²⁸Si in the d5/2–s1/2 shell model with a Gaussian force, spin 1

²⁸Si is modelled as six protons and six neutrons outside an inert ¹⁶O core, in the finite basis of the orbits 0d5/2 and 1s1/2 at ε = 0 and 0.9 MeV. They interact only through the force v exp(−r₁₂²/b²), for oscillator orbitals of length b, with v = −30, −30, 6 and 6 MeV in triplet-even, singlet-even, triplet-odd and singlet-odd states. Bound E, the lowest of the 12 levels with spin I = 1.

Bounds are rounded outwards (lower ones down, upper ones up). Gaps come from the printed numbers.

Diagonal elements of the interaction V, in MeV:
d5/2–d5/2, J = 0…5: −2.31, −1.21, −0.68, −1.12, −0.30, −2.35
d5/2–s1/2, J = 2, 3: −0.76, −2.32 (T = 0) and −1.28, 0.28 (T = 1)
s1/2–s1/2, J = 0, 1: −2.44, −2.44
Between J = 0 pairs in d5/2, s1/2, V ≈ [−2.31, −0.80; −0.80, −2.44].

Average over all determinants of protons (d5/2)⁶, neutrons (d5/2)⁶. Pair counts times means of the unrounded V, isospin 0 then 1, are 21·(−1.7791) + 45·(−0.5611) for d5/2–d5/2. With Σε = 0, this centroid, taken without regard to spin, is −62.61.

H is the sum over 66 pairs of V + (ε₁ + ε₂)/11, whose lowest eigenvalues, with their (J, T), are at least −3.097 (0, 1), −2.684 (3, 0), −2.510 (1, 0), −2.353 (5, 0) and −1.568 (2, 1). So E ≥ 66·(−3.097) ≥ −204.41. By Yang's bound one pair state holds at most 12·6/(2·16) = 9/4 pairs, so filling the multiplets gives E ≥ (27/4)·(−3.097) + (63/4)·(−2.684) + (27/4)·(−2.510) + (99/4)·(−2.353) + 12·(−1.568) ≥ −157.18.

Minimizing ⟨H⟩ over two-body density matrices that obey necessary conditions gives a lower bound. Coupled to good angular momentum, the matrix has 16 entries, with ⟨I²⟩ = 2 (which fixes the spin only on average). D, Q and G require ⟨O†O⟩ ≥ 0 for O = aa, a†a† and a†a, and T1 and T2 require ⟨O†O + OO†⟩ ≥ 0 for a†a†a† and a†a†a, in blocks labelled by the rank and isospin of O. Where a row's optimum clearly violates a block not yet imposed, one is named.
conditions | blocks, largest size | E ≥ | gap | violated eigenvalue | time
D | 8, 2 | −186.97 | 3952% | G(1, 0): −13 | 10 ms
DQ | 16, 2 | −69.98 | 273% | G(1, 0): −0.39 | 20 ms
DG | 20, 3 | −70.94 | 303% | Q(3, 0): −0.27 | 30 ms
DQG | 28, 3 | −67.98 | 210% | T2(1/2, 1/2): −0.063 | 30 ms
+T1 | 40, 6 | −67.98 | 210% | T2(1/2, 1/2): −0.063 | 50 ms
+T2 | 55, 18 | −67.02 | 180% | – | 0.1 s
From above, diagonalization (100 states, 0.1 s) gives −61.30. So −67.02 ≤ E ≤ −61.30 MeV, with the lower bound from the +T2 row, whose own certificate isn't printed. Gaps to that upper bound are shares of 3.18 MeV, the depth of V's lowest eigenvalue.

In the trial state, the DQG certificate's squares make up its gap of 6.68 MeV (G 78%, Q 22%). Of its 12 G blocks, these matter most. Listed, from unrounded values, are the lowest eigenvalue at the DQ optimum, the MeV lost if the block is dropped, its squares' value in the trial state, and the main transitions in its leading square.
block | eigenvalue | loss | value | transitions
(0, 1) | 0.10 | 0.36 | 2.38 | 82% d5/2→d5/2, 18% s1/2→s1/2
(5, 0) | −0.21 | 0.33 | 1.89 | 100% d5/2→d5/2
(3, 0) | −0.30 | 0.17 | 0.62 | 40% s1/2→d5/2, 39% d5/2→s1/2, 21% d5/2→d5/2
(1, 0) | −0.39 | 0.10 | 0.24 | 62% s1/2→s1/2, 38% d5/2→d5/2

The orbits' occupations (uncertified), and the number of pairs in the fullest J = 0 isotriplet:
optimum | d5/2 | s1/2 | pairs
DQ | 8.78 | 3.22 | 5.55
DQG | 9.03 | 2.97 | 3.70
+T1 | 9.03 | 2.97 | 3.70
+T2 | 8.80 | 3.20 | 3.37
diagonalization | 8.76 | 3.24 | 2.04

The lowest level of each of these spins, with the same H, has these two lower bounds and upper bound:
I | DQG | +T2 | E ≤
0 | −67.98 | −67.13 | −66.88
1 | −67.98 | −67.02 | −61.30
2 | −67.89 | −66.75 | −65.77
3 | −67.64 | −66.34 | −62.07
4 | −67.08 | −65.75 | −64.37
5 | −66.31 | −65.00 | −61.66
6 | −65.33 | −64.08 | −62.69
These figures can't order I = 1 against I = 0. Above the I = 0 level, I = 2 lies at 0.13 to 1.36, I = 4 lies at 1.13 to 2.76 and I = 6 lies at 2.80 to 4.44 MeV, and I = 3 and 5 lie above it too. A mixture of the I = 0 and 6 trial states has the same ⟨I²⟩ as I = 1 and an energy of at most −66.68, so no further positivity condition could lift that spin's bound above that energy.